Partition function of an Ising spin glass on a random graph

Spins σ = ±1 on sites a to j have H = −ΣJσσ′ over 17 bonds.
J = 1: ag, ai, be, bj, df, dh, gi
J = −1: ae, ah, bc, cj, gj
J = 2: bh, di
J = −2: af, de, dg
Bound ln Z at kT = 2.

Bounds are rounded outwards (lower ones down, upper ones up), and the gaps between them come from the printed numbers.

As a trial state, keep only the tree af, ah, bh, bj, cj, de, dg, di, gj. Correlations multiply along it, with t₁ = tanh(1/2) = 0.4621 and t₂ = tanh(1) = 0.7616, so the other bonds' J⟨σσ⟩ are: ae via hbjgd, −t₁³t₂³; ag via hbj, t₁³t₂; ai via hbjgd, −t₁³t₂³; bc via j, t₁²; be via jgd, −t₁²t₂²; df via gjbha, t₁³t₂³; dh via gjb, t₁²t₂²; gi via d, −t₂². Gibbs–Bogoliubov adds (t₁² − t₂² + t₁³t₂ − t₁³t₂³)/T to 10 ln 2 + 5 ln cosh(1) + 4 ln cosh(1/2), so ln Z ≥ 9.413. Retuning the tree's correlations gives 9.570, with bj moving most, to 0.76.

If a random tree contains each bond with probability ρ, then H is the mean of tree models with couplings J/ρ, and convexity bounds ln Z from above. With the two trees
af, ag, ah, bc, be, de, df, di, gj
ae, af, ai, bh, bj, cj, dg, dh, gi
equally likely, ln Z ≤ 10 ln 2 + 7 ln cosh(1) + 2 ln cosh(2) ≤ 12.618. Weighting all spanning trees by Π|J| makes ρ = |J| times the effective resistance: it runs from about 0.37 on ag to about 0.74 on af. The unrounded values give 12.560.

Any n sites can hold Σρ ≤ n − 1, and within that limit the best ρ evens out |J|/ρ. Taking the densest part each time, and then contracting it, gives the bonds among a, d, e, f, g, i, with Σ|J| = 13 for five tree bonds; then ah, be, bh, dh, with Σ|J| = 5 for two tree bonds; then bc, bj, cj, gj, with Σ|J| = 4 for two tree bonds. So ln Z ≤ 10 ln 2 + 5 ln cosh(13/10) + 2 ln cosh(5/4) + 2 ln cosh(1) ≤ 12.464, whatever the signs.

Splitting Z by the relative signs of some spins merges them into one, which feels the sum of their fields. Each line bounds one branch's ln Z with its own best ρ, after any constant ΣJσσ′/T among the merged spins.
a = d: field −3e − f − g + 3i; 9 ln 2 + 2 ln cosh(3/2) + 2 ln cosh(1) + 3 ln cosh(5/6) + ln cosh(1/2) ≤ 9.877
a = −d: field e − 3f + 3g − 2h − i; 9 ln 2 + 2 ln cosh(3/2) + 6 ln cosh(1) ≤ 10.552
a = d = i: field −3e − f; 3/2 + 8 ln 2 + ln cosh(3/2) + ln cosh(1) + 2 ln cosh(3/4) + 3 ln cosh(1/2) ≤ 9.212
a = d = −i: field −3e − f − 2g; −3/2 + 8 ln 2 + ln cosh(3/2) + 2 ln cosh(1) + 3 ln cosh(5/6) + ln cosh(1/2) ≤ 6.828
a = −d = i: field e − 3f + 4g − 2h; −1/2 + 8 ln 2 + ln cosh(2) + ln cosh(3/2) + 5 ln cosh(1) ≤ 9.395
a = −d = −i: field e − 3f + 2g − 2h; 1/2 + 8 ln 2 + ln cosh(3/2) + 6 ln cosh(1) ≤ 9.504
a = d = i = b: field −c − 2e − f + 2h + j; 3/2 + 7 ln 2 + 2 ln cosh(1) + 2 ln cosh(3/4) + 2 ln cosh(1/2) ≤ 7.9764
a = d = i = −b: field c − 4e − f − 2h − j; 3/2 + 7 ln 2 + ln cosh(2) + ln cosh(1) + 2 ln cosh(3/4) + 2 ln cosh(1/2) ≤ 8.8676
a = d = −i = b: field −c − 2e − f − 2g + 2h + j; −3/2 + 7 ln 2 + 5 ln cosh(1) + ln cosh(1/2) ≤ 5.6411
a = d = −i = −b: field c − 4e − f − 2g − 2h − j; −3/2 + 7 ln 2 + ln cosh(2) + 4 ln cosh(1) + ln cosh(1/2) ≤ 6.5323
a = −d = i = b: field −c + 2e − 3f + 4g + j; −1/2 + 7 ln 2 + ln cosh(2) + ln cosh(3/2) + 3 ln cosh(1) ≤ 7.8339
a = −d = i = −b: field c − 3f + 4g − 4h − j; −1/2 + 7 ln 2 + 2 ln cosh(2) + ln cosh(3/2) + 2 ln cosh(1) ≤ 8.7251
a = −d = −i = b: field −c + 2e − 3f + 2g + j; 1/2 + 7 ln 2 + ln cosh(3/2) + 4 ln cosh(1) ≤ 7.9426
a = −d = −i = −b: field c − 3f + 2g − 4h − j; 1/2 + 7 ln 2 + ln cosh(2) + ln cosh(3/2) + 3 ln cosh(1) ≤ 8.8339
The table sums Z over these branches and those of further splits, giving each its own retuned tree for the lower bound. The spins are picked greedily for the upper bound, in an untimed search. Gaps are relative to ln Z − 10 ln 2, which by enumeration is 3.202.
spins merged | ln Z ≥ | ln Z ≤ | gap | time
ad | 10.011 | 10.964 | 30% | 0.08 s
adi | 10.027 | 10.502 | 15% | 0.1 s
adib | 10.092 | 10.287 | 6.1% | 0.2 s
adibj | 10.132 | 10.133 | 0.031% | 0.04 s

Of three rings of 3 bonds, dgi is frustrated; of twelve rings of 4 bonds, aedf, aedg, aedh, afdi, agdi, ahdi and bedh are frustrated. Enumeration gives the levels −14 (×10), −12 (×6), −10 (×30), −8 (×80), … and ln Z = 10.133. Bethe's choice ρ = 1 gives 10.542, which the bounds already show to be too high. At other temperatures, without branching, ln Z is bounded as follows.
T | tree ≥ | exact | reweighted ≤
8 | 7.11 | 7.17 | 7.35
4 | 7.63 | 7.85 | 8.53
1 | 16.11 | 16.45 | 22.78
1/2 | 30.07 | 30.31 | 44.70